Two qubits, and two modes with anisotropic and transverse coupling

With Pauli matrices X, Y, Z and untruncated oscillators a and b, in units of a's quantum,
H = 0.5Z₁ + Z₂ + a†a + 2b†b + [(0.4X₁ − 0.2iY₁)a† + h.c.] + 0.4(X₁ + X₂)(b + b†).
Bound the ground energy E from below, by sums of squares and by constraints on the ground state's moments.

Bounds are rounded outwards (lower ones down, upper ones up). Gaps and percentages come from the printed numbers, unless stated otherwise.

H is real and commutes with Z₁Z₂(−1)^(a†a + b†b). A Ritz state with up to 6 quanta gives E ≤ −1.63072233, which is S ≈ 0.131 below the uncoupled level at −1.500. Dropping the squares A†A with A = 0.4X₁ − 0.2iY₁ + a and 2A†A with A = 0.2(X₁ + X₂) + b leaves −0.36 + 0.34Z₁ + Z₂ − 0.16X₁X₂, so E ≥ −1.7096, a gap of 0.60 S.

Any other squares A†A may be dropped too, if what remains acts on the qubits alone. Letting A combine a, a†, b, b† and qubit operators of the same symmetry gives −1.6327, closing 97% of that gap. Further terms in A, the best pair first, with the runners-up in brackets:
Z₁a and Z₁a†: −1.63144, 99% closed (in their place, the pair with Z₁Z₂a would reach about −1.63154 and that with Z₁b −1.63156).
X₁X₂b and X₁X₂b†: −1.63096, 99.7% closed (in their place, the pair with Z₁Z₂b would reach about −1.63098 and that with Z₁b −1.63104).

Pruned and rounded, such a certificate is H = R + Σ Qᵢⱼvᵢ†vⱼ, with Q positive semidefinite and given by its lower triangle:
v = (X₁, iY₁, X₂, iY₂, a, b, b†, Z₁a, Z₁a†),
Q = [0.278; −0.25, 0.289; 0, 0.008, 0.538; 0.024, 0, −0.5, 0.487; 0, 0, 0, 0, 0.001; 0.355, −0.058, 0.304, −0.098, 0, 1.964; 0.045, −0.058, 0.096, −0.098, 0, 0, 0.036; −0.23, 0.363, 0, 0.007, 0, 0.013, −0.04, 0.987; −0.03, 0.037, 0, 0.007, 0, 0.04, −0.013, 0, 0.012].
Expanding reproduces H's terms with oscillators, for example:
X₁a: 0.363 + 0.037 = 0.4
iY₁a: 0.23 − 0.03 = 0.2
X₁b: 0.355 + 0.045 = 0.4
X₂b: 0.304 + 0.096 = 0.4
a†a: 0.001 + 0.987 + 0.012 = 1
b†b: 1.964 + 0.036 = 2
iY₁b: 0.058 − 0.058 = 0
iY₂b: 0.098 − 0.098 = 0
iZ₁Y₂a: −0.007 + 0.007 = 0
Z₁ab: 0.04 − 0.04 = 0
What remains is R = −1.64, so E ≥ −1.64. This short version closes 88% of the first gap.

Allowing every A that is linear in the oscillators is the same as minimizing ⟨H⟩ over moments of degree 2 with all ⟨A†A⟩ ≥ 0, and gives −1.630772. An eigenstate also has ⟨[H, O]⟩ = 0, which that optimum violates. Of the most violated cases, these four gain most, with shares from unrounded bounds:
[H, Z₁X₂a] = 0.2X₁X₂ − 0.4iY₁X₂ − Z₁X₂a + 2iZ₁Y₂a − 0.4(X₁X₂a² − X₁X₂a†a) − 0.8i(Y₁X₂a² + Y₁X₂a†a + Y₁X₂ab + Y₁X₂b†a) has the mean −8.9e-4. Imposed alone, it closes under 1% of what is left.
[H, X₂a] = −0.4X₁X₂ + 0.2iY₁X₂ − X₂a + 2iY₂a has the mean −8.0e-4. Imposed alone, it closes under 1% of what is left.
[H, iY₂a] = −0.4iX₁Y₂ − 0.2Y₁Y₂ + 2X₂a − iY₂a − 0.8(Z₂ab + Z₂b†a) has the mean 8.8e-4. Imposed alone, it closes under 1% of what is left.
[H, X₁Z₂a] = −0.4Z₂ − 0.2Z₁Z₂ − X₁Z₂a + iY₁Z₂a + 0.4(Z₁Z₂a² − Z₁Z₂a†a) − 0.8i(X₁Y₂ab + X₁Y₂b†a) has the mean −5.2e-4. Imposed alone, it closes under 1% of what is left.
A ground state has ⟨O†[H, O]⟩ ≥ 0 as well, since O cannot lower its energy. The cases that limit the fourth moments are
O = a²: ⟨0.8X₁a†²a − 0.4iY₁a†²a + 2a†²a²⟩ ≤ 0.
O = ab: ⟨0.4(X₁a†b†a + X₂a†b†a + X₁a†b†b) − 0.2iY₁a†b†b + 3a†b†ab⟩ ≤ 0.
O = b²: ⟨0.8(X₁b†²b + X₂b†²b) + 4b†²b²⟩ ≤ 0.

In the table O runs over the products whose commutator fits the degree, and ⟨Oᵢ†[H, Oⱼ]⟩ is a positive matrix.
constraints | moments | lower bound | gap/S | time
degree 2: squares | 65 | −1.630772 | 3.8e-4 | 20 ms
and [H, O] | 65 | −1.630759 | 2.8e-4 | 20 ms
and O†[H, O] | 65 | −1.630759 | 2.8e-4 | 50 ms
degree 4: squares alone | 291 | −1.630772 | 3.8e-4 | 0.2 s
and O†[H, O] for O = a², ab, b² | 291 | −1.63072245 | 9.2e-7 | 0.2 s
and [H, O] | 291 | −1.63072241 | 6.1e-7 | 0.2 s
and O†[H, O] | 291 | −1.63072236 | 2.3e-7 | 0.8 s
Squares of degree 4 alone gain nothing, as their quartic terms cannot cancel. The solver's residuals are bounded with the ground state's ‖aᵏψ‖ ≤ 0.6ᵏ and ‖bᵏψ‖ ≤ 0.4ᵏ, which follow from taking those powers for O. Maximizing ⟨H⟩ under the last row's constraints gives E ≤ −1.6307223 with no trial state.

With ⟨H⟩ held below the Ritz bound, the sixth row encloses these moments of the equal mixture of ground states:
moment | first row's optimum (uncertified) | proved
⟨Z₁⟩ | −0.920 | [−0.9206, −0.9205]
⟨Z₂⟩ | −0.973 | [−0.9728, −0.9727]
⟨X₁a⟩ | −0.142 | [−0.1413, −0.1412]
⟨iY₁a⟩ | 0.106 | [0.1059, 0.1060]
⟨X₁b⟩ | −0.168 | [−0.1676, −0.1675]
⟨X₂b⟩ | −0.123 | [−0.1230, −0.1229]
⟨a²⟩ | 0.078 | [0.0776, 0.0778]
⟨a†a⟩ | 0.025 | [0.0244, 0.0245]
⟨b†b⟩ | 0.040 | [0.0404, 0.0405]